Two-dimensional H at the focus of a parabola and in an electric field of 8: finding a lower bound with a short, complete proof

An electron moves in the xz plane at distance r from a nucleus of charge 1 fixed at the origin. An electric field of 8 is parallel to z. A hard wall confines it to r − z ≤ 0.6. E is the ground-state energy. In atomic units
  H = −∇²/2 + V, with V = 8z − 1/r.
A large variational calculation gives E ≈ 3.48208 (computed). The task is to prove a lower bound without a basis set.

The configurations are |z| ≤ r with r − z ≤ 0.6. The lowest state is unique and has no nodes, so it is a function of r and z. With Δ = ∇²,
  |∇r|² = 1, |∇z|² = 1, ∇r·∇z = z/r, Δr = 1/r, Δz = 0.

The local energy of φ = exp(−S) is
  W = Hφ/φ = V + ΔS/2 − |∇S|²/2.
For any state ψ of this form, integration by parts gives ⟨ψ|H − W|ψ⟩ = ∫|∇ψ − ψ∇φ/φ|²/2 ≥ 0, so E ≥ inf W (Barta's inequality). Here S must be finite inside the region. It may have cusps, but no kink across a line, which would add a delta function to W. To be checked by hand, the proof must be short, so allow at most 25 terms in the numerator of W minus a constant, as one fraction in r and z. Limits are for ε → 0⁺. Proved bounds are rounded outwards.

A beam search adds simple terms to S one at a time, within that limit, with constants sized from the variational calculation. At each step it keeps up to three forms of S, judged by their gap to the computed E and the length of the numerator, and in all it tries about 11. The steps below retrace the winning form, and show in hindsight that all but the last fall short of the final bound. Each new term is compared with others that are picked afterwards, from those that do clearly worse, or from the best few of those that are too long for the search.

Start with S = αr + βz + γ ln(0.6 − r + z), for which
  W = (α − 2)/(2r) + 8z − γ/(2r(0.6 − r + z)) − γ/(0.6 − r + z)² + γz/(r(0.6 − r + z)²) − (α − γ/(0.6 − r + z))²/2 − (β + γ/(0.6 − r + z))²/2 − z(α − γ/(0.6 − r + z))(β + γ/(0.6 − r + z))/r.
A search over simple configurations finds a few that bound inf W from above.
  At r = 0.2, z = 0.2 (along +z), W is W₁ = −α²/2 − αβ − β²/2 + 5α/2 − 25γ/6 − 17/5.
  At r = 0.4, z = 0 (at 90° to +z), W is W₂ = −α²/2 + 5αγ − β²/2 − 5βγ − 25γ² + 5α/4 − 125γ/4 − 5/2.
So inf W ≤ 3W₁/4 + W₂/4 = −α²/2 − 3αβ/4 + 5αγ/4 − β²/2 − 5βγ/4 − 25γ²/4 + 35α/16 − 175γ/16 − 127/40 = 367/160 − (16α + 12β − 20γ − 35)²/512 − 7(4β + 20γ + 15)²/512. Whatever the coefficients, that is at most 2.3.

Some candidates for a term δf, with all the coefficients optimized (computed):
  f | terms in the numerator | best δ | inf W
  r² − z² | 19 | no gain (meaning under about 1% of what is left to gain)
  z/(0.3 + r²) | 48 | −0.36 | 2.53
  ln(0.5 + r) | 21 | −0.80 | 2.38
  ln(1 + r + z) | 24 | −1.5 | 2.93
  z² | 17 | no gain
  1/(1 + r + z) | 43 | 0.90 | 2.74
The winning form has f = ln(1 + r + z), for which Δf = 1/(r(1 + r + z)) − 2/(1 + r + z)² − 2z/(r(1 + r + z)²), so that S = αr + βz + γ ln(0.6 − r + z) + δ ln(1 + r + z).
The optimum has α ≈ 1.85, β ≈ 1.77, γ ≈ −1.00 and δ ≈ −1.49. To leave room to round the coefficients, aim for E ≥ 2.9. No short proof of that is found, so settle for E ≥ 2.7.

Round the coefficients to fractions one at a time, optimizing the rest again. Repeat with larger denominators, and keep the shortest proof found. With S = 5r/3 + 5z/3 − ln(0.6 − r + z) − 4 ln(1 + r + z)/3,
  ∂S/∂r = 5/3 − 4/(3(1 + r + z)) + 1/(0.6 − r + z) = (18 + 25r + 35z − 25r² + 25z²)/(3(1 + r + z)(3 − 5r + 5z))
  ∂S/∂z = 5/3 − 4/(3(1 + r + z)) − 1/(0.6 − r + z) = −(12 + 5r − 5z + 25r² − 25z²)/(3(1 + r + z)(3 − 5r + 5z))
  ΔS = 5/(3r) − 4/(3r(1 + r + z)) + 8/(3(1 + r + z)²) + 8z/(3r(1 + r + z)²) + 1/(r(0.6 − r + z)) + 2/(0.6 − r + z)² − 2z/(r(0.6 − r + z)²)
Multiply W − 2.7 by D = 90r(1 + r + z)²(3 − 5r + 5z)², which is positive, one part at a time:
  D(V − 2.7) = −810 − 1107r − 4320z + 5256r² − 2304rz − 8460z² + 4518r³ + 6336r²z + 13518rz² − 7200z³ − 7110r⁴ + 720r³z − 13680r²z² + 48240rz³ − 2250z⁴ − 6075r⁵ + 14400r⁴z − 45450r³z² − 14400r²z³ + 51525rz⁴ + 18000r⁵z − 36000r³z³ + 18000rz⁵
  DΔS/2 = 810 + 3915r + 2565z − 2325r² + 1950rz + 5775z² + 4125r³ − 6375r²z − 4125rz² + 6375z³ + 1875r⁴ − 3750r²z² + 1875z⁴
  D|∇S|²/2 = 5r(18 + 25r + 35z − 25r² + 25z²)² − 10z(12 + 5r − 5z + 25r² − 25z²)(18 + 25r + 35z − 25r² + 25z²) + 5r(12 + 5r − 5z + 25r² − 25z²)²
    = 2340r − 2160z + 5100r² + 1800rz − 3300z² + 1750r³ + 5750r²z + 7250rz² + 3250z³ − 5000r⁴ − 15000r³z − 5000r²z² + 15000rz³ + 10000z⁴ + 6250r⁵ + 6250r⁴z − 12500r³z² − 12500r²z³ + 6250rz⁴ + 6250z⁵
  N = D(W − 2.7) = 468r + 405z − 2169r² − 2154rz + 615z² + 6893r³ − 5789r²z + 2143rz² − 4075z³ − 235r⁴ + 15720r³z − 12430r²z² + 33240rz³ − 10375z⁴ − 12325r⁵ + 8150r⁴z − 32950r³z² − 1900r²z³ + 45275rz⁴ − 6250z⁵ + 18000r⁵z − 36000r³z³ + 18000rz⁵
Put r = 3/10 + v − 3w/10 and z = −3/10 + v + 3w/10, with v ≥ 0 and 0 ≤ w ≤ 1. Then
  10N = 9wN₁
  N₁ = 750 + 3000v − 2127w + 3000v² − 7538vw + 2025w² − 12628v²w + 8100vw² − 648w³ − 920v³w + 8100v²w² − 2592vw³ + 28800v⁴w − 2592v²w³
    = 20vw(1 − 4v)²(38 + 85v) + 3(1 − w)(7 + 117v) + (1 − w)³(8505 + 31788v + 243w + 33140v² + 444v²w)/12 + (1 − w²)²(81 + 148v²)/4 + 604v²/3 + 153vw² + 520v³w + 57vw³ + 1600v⁴w + 176v²w³/3
In the final forms, every term is a product of squares and of factors that are nonnegative in the allowed ranges, so W ≥ 2.7 everywhere, and E ≥ 2.7.